Casimir inequalities for a spin-(½, ½, 3/2) Heisenberg strip with three sites, one square and three pentagons per cell

Each cell n ∈ ℤ has spins aₙ, bₙ and cₙ of lengths ½, ½ and 3/2 (ħ = 1), and

H = Σₙ [aₙ·bₙ + bₙ·aₙ₊₁ + aₙ·cₙ + cₙ·aₙ₊₂ + cₙ·cₙ₊₁].

Bound the ground-state energy per cell, e, in exact rationals by adding angular momenta.

Bounds and percentage ranges are rounded outwards (lower ends down, upper ends up), but a fraction's decimal after ≈ is rounded to the nearest. The gap and percentages come from the printed bounds.

Averaged over n, let x = ⟨aₙ·bₙ + bₙ·aₙ₊₁⟩/2, y = ⟨aₙ·cₙ + cₙ·aₙ₊₂⟩/2 and z = ⟨cₙ·cₙ₊₁⟩, so that e = 2x + 2y + z. A block here is two groups of spins, with one coupling inside each and one between them. The pairs in a group of total length A add up to [A(A + 1) − Σs(s + 1)]/2, and groups of lengths A ≥ B have a scalar product in [−B(A + 1), AB]. A block's lowest level, averaged over its images under the lattice's symmetries, is a linear inequality on the means, and a linear program combines these.

Single bonds give x ≥ −3/4, y ≥ −5/4 and z ≥ −15/4, so e ≥ −3/2 − 5/2 − 15/4 = −31/4 = −7.75.

Blocks of three spins:
- a₁·(b₁ + c₁) ≥ −½×(2 + 1), so x + y ≥ −3/2 (the last optimum had −2).
- c₂·(c₁ + c₃) ≥ −3/2×(3 + 1), so z ≥ −3 (was −15/4).
Then e = 2(x + y) + z ≥ −3 − 3 = −6. An optimal point is x = −1/2, y = −1, z = −3.

Blocks of four spins:
- a₂·(b₁ + b₂ + c₂) ≥ −½×(5/2 + 1), so 2x + y ≥ −7/4 (was −2).
- a₃·(c₁ + b₂ + c₃) ≥ −½×(7/2 + 1), so x + 2y ≥ −9/4 (was −5/2).
- c₂·(c₁ + a₂ + c₃) ≥ −3/2×(7/2 + 1), so y + 2z ≥ −27/4 (was −7).
Then e = (5/6)(2x + y) + (1/3)(x + 2y) + (1/2)(y + 2z) ≥ −35/24 − 3/4 − 27/8 = −67/12 ≈ −5.5833. An optimal point is x = −5/12, y = −11/12, z = −35/12.

Blocks of five spins:
- c₂·(c₁ + a₂ + c₃ + a₄) ≥ −3/2×(4 + 1), so y + z ≥ −15/4 (was −23/6).
Then e = (2x + y) + (y + z) ≥ −7/4 − 15/4 = −11/2 = −5.5. An optimal point is x = −1/2, y = −3/4, z = −3. Such blocks of six gain nothing in x, y and z alone.

Bring in the uncoupled p = ⟨bₙ·cₙ + cₙ·bₙ₊₁⟩/2 and q = ⟨cₙ·aₙ₊₁⟩, which must cancel in the end:
- a₃·(c₁ + b₂ + b₃ + c₃) ≥ −½×(4 + 1), so x + y ≥ −5/4.
- With a₁ + b₁ of length 0 or 1, 2 c₁·(a₁ + b₁) + 5 a₁·b₁ is at least 0 − 15/4 = −15/4 or −5 + 5/4 = −15/4, so 5x + 2y + 2p ≥ −15/4.
- With b₁ + a₂ of length 0 or 1, −2 c₁·(b₁ + a₂) + 3 b₁·a₂ is at least 0 − 9/4 = −9/4 or −3 + 3/4 = −9/4, so 3x − 2p − 2q ≥ −9/4.
- With c₂ + a₃ of length 1 or 2, (c₁ + c₃)·(c₂ + a₃) + 2 c₂·a₃ is at least −4 − 5/2 = −13/2 or −8 + 3/2 = −13/2, so y + z + q ≥ −13/4.
Then e = (2/3)(x + y) + (1/6)(5x + 2y + 2p) + (1/6)(3x − 2p − 2q) + (2/3)(y + z) + (1/3)(y + z + q) ≥ −5/6 − 5/8 − 3/8 − 5/2 − 13/12 = −65/12 ≈ −5.4167. An optimal point is x = −5/12, y = −5/6, z = −35/12, p = 0, q = 1/2.

Bring in the uncoupled r = ⟨bₙ·cₙ₊₁ + cₙ·bₙ₊₂⟩/2 and t = ⟨cₙ·cₙ₊₂⟩, which must cancel in the end:
- With c₁ + b₂ + c₂ + c₃ of length 0, 1, 2, 3, 4 or 5, 4 a₃·(c₁ + b₂ + c₂ + c₃) + c₁·b₂ + c₁·c₂ + c₁·c₃ + b₂·c₂ + b₂·c₃ + c₂·c₃ is at least −6, −9, −9, −8, −6 or −3, so 4x + 8y + 2z + 2p + 4q + r + t ≥ −9.
- With c₁ + b₂ + c₃ and c₂ + a₃ of lengths (½, 1), (½, 2), (3/2, 1), (3/2, 2), (5/2, 1), (5/2, 2), (7/2, 1) or (7/2, 2), 28 (c₂ + a₃)·(c₁ + b₂ + c₃) + 16 (c₁·b₂ + c₁·c₃ + b₂·c₃) + 43 c₂·a₃ is at least −567/4, −279/4, −639/4, −519/4, −591/4, −639/4, −479/4 or −639/4, so 28x + 56y + 56z + 44p + 43q + 16r + 16t ≥ −639/4.
- With c₁ + b₂ of length 1 or 2, −4 c₃·(c₁ + b₂) + 3 c₁·b₂ is at least −6 − 15/4 = −39/4 or −12 + 9/4 = −39/4, so 3p − 4r − 4t ≥ −39/4.
Then e = (688/4845)(4x + 8y + 2z + 2p + 4q + r + t) + (11/4845)(28x + 56y + 56z + 44p + 43q + 16r + 16t) + (239/3230)(5x + 2y + 2p) + (215/646)(3x − 2p − 2q) + (951/1615)(y + z) + (72/1615)(3p − 4r − 4t) ≥ −2064/1615 − 2343/6460 − 717/2584 − 1935/2584 − 2853/1292 − 702/1615 = −17151/3230 ≈ −5.3099.

All two-group blocks of up to six among nine consecutive spins (ordered a₁, b₁, c₁, a₂, …), with 16 unknowns, give e ≥ −5.0593 from 15 inequalities, a separate certificate that is not printed. The uncoupled p, q, r and t were picked with hindsight, by trying subsets of the means in this program's certificate.

From above, take products of blocks in which two groups at full length are coupled to their least total spin. The projection theorem gives the moments, and a bond between blocks has their product. Periods of 1, 2 and 3 cells were searched.
- Single spins, repeated every two cells: point a₁, b₂, c₂ up and b₁, c₁, a₂ down. Then x = (−2×1/4 + 2×1/4)/4 = 0, y = −3/4 and z = −9/4, so e ≤ −15/4 = −3.75.
- Pairs: nothing lower was found.
- Up to five spins: nothing lower was found.

Numerically, locally translation-invariant density matrices on 9 spins certify e ≥ −4.851 (1 s for the best cluster tried), and a matrix-product state of bond dimension 32 certifies e ≤ −4.630 (1 s). The gap between the rational bounds −5.0593 (from all two-group blocks) and −15/4 is 1.31, about 28% of |e| ≈ 4.630. By the numerical bounds, the rational lower bound's own error is 15 to 33% of that gap.

The matrix-product state has x = −0.163, y = −0.828, z = −2.648, p = 0.037, q = 0.636, r = 0.046 and t = 1.956 (uncertified). Its excess over −17151/3230, which includes its own error, is the sum of each inequality's slack times its multiplier:

inequality | slack | multiplier | product
4x + 8y + 2z + 2p + 4q + r + t ≥ −9 | 1.048 | 688/4845 | 0.149
28x + 56y + 56z + 44p + 43q + 16r + 16t ≥ −639/4 | 21.538 | 11/4845 | 0.049
5x + 2y + 2p ≥ −15/4 | 1.353 | 239/3230 | 0.100
3x − 2p − 2q ≥ −9/4 | 0.415 | 215/646 | 0.138
y + z ≥ −15/4 | 0.274 | 951/1615 | 0.161
3p − 4r − 4t ≥ −39/4 | 1.853 | 72/1615 | 0.083

These products, from the rounded means, add up to 0.680.